Closed-walk bounds for the Kitaev model on the simplex-decorated martini lattice, K = (1, 1, 1, 1, 1)

Spins 1/2, with their three Pauli matrices Γ, sit on the infinite martini lattice with every site replaced by a fully connected group of sites, one for each of its bonds. Its 2D cell has twelve sites (A1 to A3, B1 to B6, C1 to C3), and C2(0,−1) is C2 shifted by (0,−1) cells. Each cell's 18 bonds form five symmetry classes:
class 1, K₁ = 1: A1–B1, A1–B3, A2–B2, A2–B4, A3–B5, A3–B6 (making three-site paths)
class 2, K₂ = 1: B1–B3, B2–B4, B5–B6 (making dimers)
class 3, K₃ = 1: C1–C2, C1–C3, C2–C3 (making triangles)
class 4, K₄ = 1: B1–B2, B3–B5, B4–B6 (making dimers)
class 5, K₅ = 1: A1–C2(0,−1), A2–C1, A3–C3(−1,0) (making dimers)
A site uses a different Γ for each of its bonds in H = Σ K ΓᵢΓⱼ. Bound the ground-state energy per site, e, without assuming a flux sector.

Bounds are rounded outwards (lower ones down, upper ones up), and any percentage after “over” down. Gaps come from the printed bounds.

Kitaev's mapping turns H into free Majorana fermions with conserved bond signs uᵢⱼ = −uⱼᵢ = ±1. For the best signs, e = −⟨|ε|⟩/2, averaged over the eigenvalues ε of Mᵢⱼ = iKuᵢⱼ. Row sums show |ε| ≤ 3. The moments μₙ = ⟨εⁿ⟩ count closed walks, and odd loops cancel against their reverses. Let w₁, w₂ be the mean product of iu around these loops, from −1 (π flux) to 1:
w₁: B1–B2–B4–B6–B5–B3, one hexagon a cell
w₂: A1–B1–B2–B4–B6–A3–B5–B3, three octagons a cell
With ΣK² = 3 at A1, 3 at B1 and 3 at C1,
  μ₂ = 3
  μ₄ = 15
  μ₆ = 85 + w₁
  μ₈ = 511 + 16w₁ + 4w₂
  μ₁₀ = 3183 + 175w₁ + 70w₂

Cauchy–Schwarz gives e ≥ −√μ₂/2 ≥ −0.8661. An even polynomial that touches t = |ε| from above at 1 and 5/2 uses more:
  1475 + 2211t² − 272t⁴ + 16t⁶ − 3430t = (t − 1)²(2t − 5)²(59 + 28t + 4t²) ≥ 0.
Averaging gives 3430⟨|ε|⟩ ≤ 5388 + 16w₁, which is at most 5404, at w₁ = 1. So e ≥ −193/245 > −0.7878.

For a trial sector, take u = 1 along each bond as listed, but −1 on A2–B4 and C1–C3, repeated in every cell. Then w₁ = 1 and w₂ = −1, and this sector has μ₄ = 15 and μ₆ = 86. Hölder's inequality gives e ≤ −√(μ₂³/μ₄)/2 ≤ −0.6708, and polynomials under |ε| of degree 8, 12, 16, 20 and 60 give −0.7300, −0.7485, −0.7556, −0.7594 and −0.7674. An uncertified band sum is −0.7674.

Any even polynomial above |ε| on [0, 3] bounds e from below once every loop is given its worst flux. A linear program picks one of each degree, and Sturm's theorem checks it. The last two columns describe the uncertified optimum, and like the gap they use the loop relations.
degree | loop types | e ≥ | with loop relations | relative gap to −0.7674 | touches at t | w₁, w₂
2 | 0 | −0.8661 | −0.8661 | 13% | 1.7 | –
4 | 0 | −0.8204 | −0.8204 | 6.9% | 1.4, 3.0 | –
6 | 1 | −0.7873 | −0.7873 | 2.6% | 1.0, 2.4 | 1
8 | 2 | −0.7819 | −0.7819 | 1.9% | 0.9, 2.3, 3.0 | 1, −1
10 | 2 | −0.7750 | −0.7750 | 0.99% | 0.7, 1.9, 2.6 | 1, −1
12 | 2 | −0.7735 | −0.7735 | 0.79% | 0.7, 1.7, 2.5, 3.0 | 1, −1
14 | 3 | −0.7715 | −0.7708 | 0.44% | 0.6, 1.4, 2.2, 2.6 | 1, −1
16 | 3 | −0.7710 | −0.7701 | 0.35% | 0.5, 1.3, 2.1, 2.6, 3.0 | 1, −1
18 | 4 | −0.7701 | −0.7689 | 0.20% | 0.5, 1.2, 1.9, 2.4, 2.6 | 1, −1
20 | 13 | −0.7699 | −0.7686 | 0.16% | 0.4, 1.1, 1.8, 2.3, 2.6, 3.0 | 1, −1
The 33 loop relations at degree 20 are the linear inequalities that follow when two loops' signs fix that of a third.

The best lower bound is the table's entry for degree 20 with loop relations, from a separate polynomial that isn't printed. So −0.7686 ≤ e ≤ −0.7674. At degree 20 with the loop relations, w₁ ≤ 0.66 would force e ≥ −0.7673, so over 83% of those hexagons have zero flux; and w₂ ≥ −0.71 would force e ≥ −0.7672, so over 85% of those octagons have π flux.